Relaxation rate of a birth–death process with saturable gain

A count n = 0, 1, 2, … rises by one at rate b(n) = n(n − 1) + 6(n + 1)/(n + 4) (pairwise autocatalysis + saturable gain) and falls by one at rate d(n) = 2n(n − 1) + 6n/(n² + 4) (pairwise competition + substrate-inhibited removal). Bound the generator's gap Δ, with no cut-off on n.

Bounds are rounded outwards (lower ones down, upper ones up), and the constant B in Hardy's inequality is rounded up. Percentages come from the printed bounds.

For any observable f, the differences f(n+1) − f(n) decay under a tridiagonal matrix whose row n is −d(n), a(n) = b(n) + d(n+1), −b(n+1). Constants drop out, so its lowest level is Δ. A positive trial vector with successive ratios v(n) gives Chen's Barta-type bound Δ ≥ inf κ(n), κ = a(n) − d(n)/v(n−1) − b(n+1)v(n).
With v = 1, κ = (2n⁷ + 22n⁶ + 94n⁵ + 234n⁴ + 448n³ + 368n² + 752n + 120)/[(n + 5)(n + 4)(n² + 2n + 5)(n² + 4)], and runs 0.3, 1.7, 3.46, 5.49, 7.58, 9.67, …. Its least value is at n = 0, so Δ ≥ 3/10.

From π(n+1)/π(n) = b(n)/d(n+1), the equilibrium π runs 0.320, 0.400, 0.175, 0.065, 0.024, 0.0094, 0.0037, …, with median 1. Hardy's inequality gives Δ ≥ 1/(4B), where B is the largest product of a tail's probability and the resistance Σ1/(πb) between it and the median. From the unrounded π, the largest on each side are 1/b(0) = 2/3 for n = 0 and 0.280 × 1.04 for n ≥ 2. So Δ ≥ 1/(4 × 0.667) ≥ 0.374.

To force κ ≥ x, take p(n) = b(n+1)v(n) from the pivots p(n) = a(n) − x − b(n)d(n)/p(n−1). Long values of b, d and a are shown to five digits, but used unrounded:
n | b | d | a | p at x = 1.87, rounded down | at 1.88, up
0 | 1.5 | 0 | 2.7 | 0.83 | 0.82
1 | 2.4 | 1.2 | 7.9 | 2.56 | 2.51
2 | 5 | 5.5 | 239/13 | 5.77 | 5.55
3 | 66/7 | 174/13 | 1212/35 | 10.8 | 10.1
4 | 15.75 | 25.2 | 6587/116 | 18.1 | 15.7
5 | 24 | 1190/29 | 84.9 | 28.6 | 20.3
6 | 34.2 | 60.9 | 118.99 | 44.2 | 14.6
7 | 510/11 | 4494/53 | 159.07 | 68.2 | −112
8 | 60.5 | 1916/17 | 205.14 | – | –
As p(7) ≥ b(8), continue with v = 1. Then κ(8 + j) − 1.87 ≥ (200j⁷ + 13213j⁶ + 372767j⁵ + 5824811j⁴ + 54472869j³ + 304993288j² + 946838052j + 1257305040)/[100(j + 12)(j + 13)(j² + 16j + 68)(j² + 18j + 85)] ≥ 0, so Δ ≥ 1.87. The pivot −112 shows that a finite block has a level at or below 1.88, so Δ ≤ 1.88.

The same two tests, with x optimized:
pivots kept | tail v | Δ ≥ | Δ ≤ | width over the best upper bound | seconds
2 | 1 | 1.09 | 2.20 | 59% | 0.2
4 | 1 | 1.781 | 1.938 | 8.4% | 0.3
6 | 1 | 1.863 | 1.888 | 1.3% | 0.2
9 | 1 | 1.87364 | 1.8754 | 0.094% | 0.2
11 | 1 | 1.87410 | 1.87443 | 0.018% | 0.2
13 | 1 | 1.87417 | 1.87425 | 0.0043% | 0.2
15 | 1 | 1.87419 | 1.87421 | 0.0011% | 0.3

So 1.87419 ≤ Δ ≤ 1.87421, a width of 0.0011% of the upper bound. Hardy reaches 20% of that bound, and v = 1 reaches 16%. The test function n has ⟨b⟩/Var n ≈ 3.81/1.32, about 1.54 times that bound (uncertified).